The best order of 4 unequal ions in a linear harmonic trap

4 classical particles move on the x axis: 1 of kind A (charge q = 1, trap energy 0.5x²), 2 of kind B (charge q = 1, trap energy x²) and 1 of kind C (charge q = 4, trap energy 1.5x²). A pair at distance r adds qq′/r. Find the order in the ground state, and enclose its energy E₀.

Bounds, including the cost of other orders, are rounded outwards (lower ones down, upper ones up), and the closest rival's energy down and its slack up. Percentages come from the printed bounds.

Clusters first. Write each trap energy as kx²/2. The k total 8, so Lagrange's identity bounds the trap energy below by Σ_pairs kk′r²/16, and each pair can be minimized alone.
pair | number | energy | best r | minimum
AB | 2 | (1/8)r² + 1/r | 1.587 | 0.9449
AC | 1 | (3/16)r² + 4/r | 2.201 | 2.7257
BB | 1 | (1/4)r² + 1/r | 1.26 | 1.1906
BC | 2 | (3/8)r² + 4/r | 1.747 | 3.4341
So E₀ ≥ 12.67. The sum of a triple's three such pair energies has the minimum (certified as below) ABB 3.318 (×1), ABC 7.365 (×2), BBC 8.624 (×1). Each pair lies in 2 triples, and dividing the total by 2 gives E₀ ≥ 13.33.

In a fixed order each pair energy is convex in x′ − x, so it lies above its tangent at trial positions, a constant force qq′/r². The particles then decouple. With G the net force on one from the others, minimizing kx²/2 − Gx gives E ≥ E_trial − Σ (kx − G)²/(2k) for that whole order. Take ABBC at −1.8, −0.8, −0.1, 1.2. For each later particle, a row gives the distance, the pair energy and the force on that particle.
A₁ | 1, 1, 1 | 1.7, 0.588, 0.346 | 3, 1.333, 0.444
B₂ | 0.7, 1.429, 2.041 | 2, 2, 1
B₃ | 1.3, 3.077, 2.367
particle | G | kx | slack
A₁ | −1.79 | −1.8 | 5.0×10⁻⁵
B₂ | −2.041 | −1.6 | 0.049
B₃ | 0.02 | −0.2 | 0.012
C₄ | 3.811 | 3.6 | 0.0074
The rows' pair energies sum to 2.921 + 3.429 + 3.077, and the trap adds 4.430. The minimum for ABBC is therefore in [13.788, 13.858].

trial for ABBC | lower | upper | gap/E₀
equal spacing 1 from −1.9, matched to the equilibrium | 11.1 | 14.3 | 23%
equilibrium rounded to 0.1 | 13.788 | 13.858 | 0.51%
equilibrium rounded to 0.01 | 13.84487 | 13.84518 | 0.0022%
equilibrium rounded to 0.001 | 13.84506957 | 13.84507017 | 4.3×10⁻⁶%
Measured from the final upper bound, the cluster bounds leave 8.5% and 3.7%.

The closest rival, BABC, taken at −1.5, −0.8, 0, 1.3, has the unbalanced forces 0.005, 0.371, −0.36, −0.116, so it can't go below its energy less its slack, 14.860 − 0.104 = 14.756. Certifying all 6 orders (up to reflection) at their equilibria, in interval arithmetic, took under 0.01 s.
rank | order | spacings | E, at least
1 | ABBC | 0.98, 0.75, 1.32 | 13.84506981
2 | BABC | 0.71, 0.74, 1.31 | 14.84
3 | ACBB | 1.47, 1.22, 0.78 | 14.96
4 | BBAC | 0.75, 0.70, 1.28 | 15.09
5 | ABCB | 0.99, 1.21, 1.21 | 15.19
6 | BACB | 0.71, 1.22, 1.20 | 16.28
The first equilibrium's energy is at most 13.84506982. So 13.84506981 ≤ E₀ ≤ 13.84506982, and the ground state is ABBC. Any inequivalent order costs at least 0.99 more, about 7.2% of E₀.